The vertical singlet–triplet gap of TiH⁺, by partitioning

TiH⁺ has a bond of 1.70 Å, with z pointing from Ti to H. Ĥ is the Coulomb Hamiltonian of 4 electrons (18 more are frozen) in 7 orbitals: 6σ² 1δ¹ 3π¹ of Hartree–Fock (ROHF) in def2-TZVP, and the 4 virtual combinations closest to the MINAO space. Its rounded integrals define a finite-basis problem, not the continuum one. Energies are in mEh, with totals counted from E(ROHF) = −848.724 Eh. The spin-averaged Fock levels are 6σ −587 (69% on H), 1δ −317/−40, 3π −307/−53, 7σ −173 (94% on Ti) and 8σ 25 (78% on Ti). Percentages are uncertified weights of orbitals on atoms and, below, of vectors in excitations i → a of the ROHF determinant (only the largest are listed). The active orbitals are then relaxed to minimize the mean energy of the two states below (CASSCF), and keep their names.

Bound G = E(triplet) − E(singlet) between the lowest states of each spin in these orbitals (labels in C₂v), from growing sets of perturbatively selected configurations. Bounds are rounded outwards. Widths are taken from the printed bounds; other table entries, intermediate steps and diagnostics use unrounded values.

As an exception, the bounds on G come from the printed bounds on the two energies. The Ritz bound U is rounded up.

Each set starts from the heaviest configuration in its spin's lowest state, as found by an untimed diagonalization. The kept configurations give a Ritz bound U, with residual r. Replacing Ĥ's block among the others by anything smaller gives a lower bound, as a small Schur complement. Two choices are a flat floor q, and a scaled diagonal U + κ(D − U), with D each configuration's mean energy. The best q and κ are found from that whole block, and proved by Cholesky factorizations. For small r, the scaled bound is usually about U − e₂/κ, where e₂ = Σr²/(D − U) is the second-order correction.

The singlet (45 ¹B₂ states) starts from ROHF's occupations. Left outside is a state that is 73% other fillings of 1δ¹ 3π¹, too low for a useful κ. With a residual norm of 137.01 and q = 32, the flat bound is 42.27 − √(10.27² + 137.01²) ≈ −95.2.
kept | ms | U | ‖r‖ | q | flat bound | e₂ | κ | scaled bound | state that limits κ
1 | 3 | 52.6 | 137 | 32 | −95.2 | – | – | – | 73% other fillings of 1δ¹ 3π¹
2 | 2 | 47.9 | 141 | 57 | −99.1 | 27.2 | 0.03 | −93.3 | 56% 1δ → 7σ
4 | 3 | 36.2 | 110 | 153 | −49.4 | 16.5 | 0.25 | −65.7 | 39% 6σ 1δ → 7σ 8σ
9 | 2 | 28.9 | 85.9 | 160 | −44.8 | 9.11 | 0.28 | −19.2 | 37% 6σ 1δ → 7σ 8σ
13 | 2 | 23.6 | 59.0 | 177 | −23.1 | 4.91 | 0.31 | −3.2 | 43% 6σ 1δ → 7σ 8σ
20 | 2 | 20.6 | 38.4 | 193 | −48.9 | 2.27 | 0.50 | −1.2 | 50% 6σ 1δ → 3π²
With 13 kept, the scaled bound is 22 under the uncertified 18.490, and the flat one 42. Plain U − e₂ is no bound: with 2 kept it gives 20.7, above that 18.490. The estimate e₂/κ = 4.5 fails in the last row, whose scaled bound is 22 below U.

The triplet (55 ³B₂ states) starts from ROHF's occupations. Left outside is a state that is 77% other fillings of 1δ¹ 3π¹, too low for a useful κ. With a residual norm of 138.28 and q = −19, the flat bound is −8.61 − √(10.39² + 138.28²) ≈ −147.3.
kept | ms | U | ‖r‖ | q | flat bound | e₂ | κ | scaled bound | state that limits κ
1 | 1 | 1.8 | 138 | −19 | −147.3 | – | – | – | 77% other fillings of 1δ¹ 3π¹
2 | 2 | −3.9 | 140 | 27 | −143.5 | 26.6 | 0.10 | −129.1 | 53% 1δ → 7σ
7 | 2 | −18.2 | 78.9 | 124 | −122.3 | 8.77 | 0.35 | −122.7 | 42% 6σ → 7σ
10 | 3 | −19.9 | 71.5 | 126 | −121.2 | 6.42 | 0.36 | −121.3 | 29% 6σ 1δ → 7σ 8σ
17 | 2 | −23.4 | 47.1 | 140 | −111.4 | 2.75 | 0.37 | −120.1 | 43% 6σ 1δ → 7σ 8σ
25 | 2 | −25.6 | 24.3 | 170 | −99.1 | 0.930 | 0.39 | −121.0 | 44% 6σ 1δ → 7σ 8σ
With 17 kept, the scaled bound is 93 under the uncertified −26.812, and the flat one 85. Plain U − e₂ is no bound: with 10 kept it gives −26.32, above that −26.812. The estimate e₂/κ = 2.4 fails in the last row, whose scaled bound is 95 below U. Ignoring the signs outside the kept 17, as Gershgorin's discs do, would cut κ from 0.37 to −0.15.

Factorizations show that no other symmetry of either spin in this space falls below its bound. Row by row, with the better lower bound, G lies in [−199.9, 97.0], [−177.0, 89.4], [−158.5, 31.2], [−150.1, −0.7], [−135.0, −20.2] and [−119.7, −24.4]. The last is [−3.3, −0.6] eV, with a width of 210% of the uncertified |G| = 45.30 mEh. In this space the triplet is lower, as row 4 is the first to show.

Varying Ti–H, with new orbitals and about 45% kept:
Ti–H | singlet | energy | triplet | energy | G
1.50 Å | ¹B₂, 47% ROHF's occupations | [28.4, 36.3] | ³B₂, 66% ROHF's occupations | [−99.9, −7.8] | [−136.2, −36.2]
1.70 Å | ¹B₂, 49% ROHF's occupations | [−1.2, 20.6] | ³B₂, 67% ROHF's occupations | [−99.1, −25.6] | [−119.7, −24.4]
1.90 Å | ¹B₂, 49% ROHF's occupations | [15.4, 22.7] | ³B₂, 69% ROHF's occupations | [−107.5, −24.3] | [−130.2, −39.7]
2.00 Å | ¹B₂, 49% ROHF's occupations | [18.0, 27.0] | ³B₂, 69% ROHF's occupations | [−97.8, −20.4] | [−124.8, −38.4]